A Delsarte–Yudin test of orthogonal simplices with 2, 2 and 4 vertices as a ground state of 1/(r² + 1) on S⁴

N = 8 classical particles lie on the unit sphere in ℝ⁵, and r is the chord between two. The energy E sums 1/(r² + 1) over all 28 pairs, and E₀ is its minimum. The candidate is the vertices of regular simplices of 2, 2 and 4 points, centred at 0 in mutually orthogonal subspaces.

Bounds are rounded outwards (lower ones down, upper ones up) after allowing for numerical error, which can move even a round value. Unlike other decimals, differences from a bound (also as percentages) use its printed value.

The simplices contain 2 pairs with inner product −1 and 6 pairs with inner product −1/3, and the other 20 pairs are orthogonal.

With t = x·y = 1 − r²/2, a pair has f(t) = 1/(3 − 2t). The zonal polynomials of S⁴ are P₁ = t, P₂ = (5t² − 1)/4, P₃ = (7t³ − 3t)/4, P₄ = (21t⁴ − 14t² + 1)/8, … Decimals are calculated from unrounded values, and then rounded.
t | partners n (mean) | f | P₂ | P₃ | P₄
−1 | 1/2 | 1/5 | 1 | −1 | 1
−1/3 | 3/2 | 3/11 | −1/9 | 5/27 | −1/27
0 | 5 | 1/3 | −1/4 | 0 | 1/8
So E/N = ½ Σ n f = 359/330. The candidate's structure factors S_k = 1 + Σ n P_k are S₁ = 0, S₂ = 1/12, S₃ = 7/9, S₄ = 149/72, so it's a 1-design. Any configuration's S_k are sums of squares, and for h = Σ c_k P_k,
2E/N = 8c₀ − h(1) + Σ n (f − h) + Σ_(k≥1) c_k S_k.
A bound needs h ≤ f and c₁, c₂, … ≥ 0.

Interpolating f at its own −1, −1/3, −1/3, 0, 0 gives Newton coefficients 1/5, 6/55, 36/605, 24/605, 16/605, and h = 69529/190575 + (9838/38115) P₁ + (3568/27225) P₂ + (608/12705) P₃ + (128/12705) P₄. It proves E₀/N ≥ 1.05338, and misses the candidate by (c₂S₂ + c₃S₃ + c₄S₄)/2 ≈ 0.0345.

In an ideal 2-design, the 7 partners would have Σt = −1, Σt² = 3/5. Radau quadrature puts them at −1 and the root of 15t + 1, with weights 0.57, 6.43. The divided differences of f at −1, −1/15, −1/15 are
order 0: 1/5, 15/47, 15/47
order 1: 6/47, 450/2209
order 2: 180/2209
Newton's products expand as
t + 1 = 1 + P₁
(t + 1)(t + 1/15) = 4/15 + (16/15) P₁ + (4/5) P₂
So h = 3859/11045 + (474/2209) P₁ + (144/2209) P₂. The slack f − h = (180/2209)(t + 1)(t + 1/15)²/(3/2 − t) is nonnegative on [−1, 1). Hence E₀/N ≥ (8c₀ − h(1))/2 = (8 × 3859/11045 − 6949/11045)/2, and
1.08297 ≤ E₀/N ≤ 1.08788.

These bounds differ by 0.00491, which is 2.3% of the 0.209 saved over random positions. Of the slack, 32.3% comes from t = −1/3, 12.3% from t = 0 and 55.4% from S₂. The candidate is not a ground state: numerical descent reaches a verified E/N ≤ 1.08751, which is below the candidate's E/N by 0.00037, or 7.5% of the gap. So 1.08297 ≤ E₀/N ≤ 1.08751.

Lower degrees give 1.065 (degree 1, contacts at −0.143).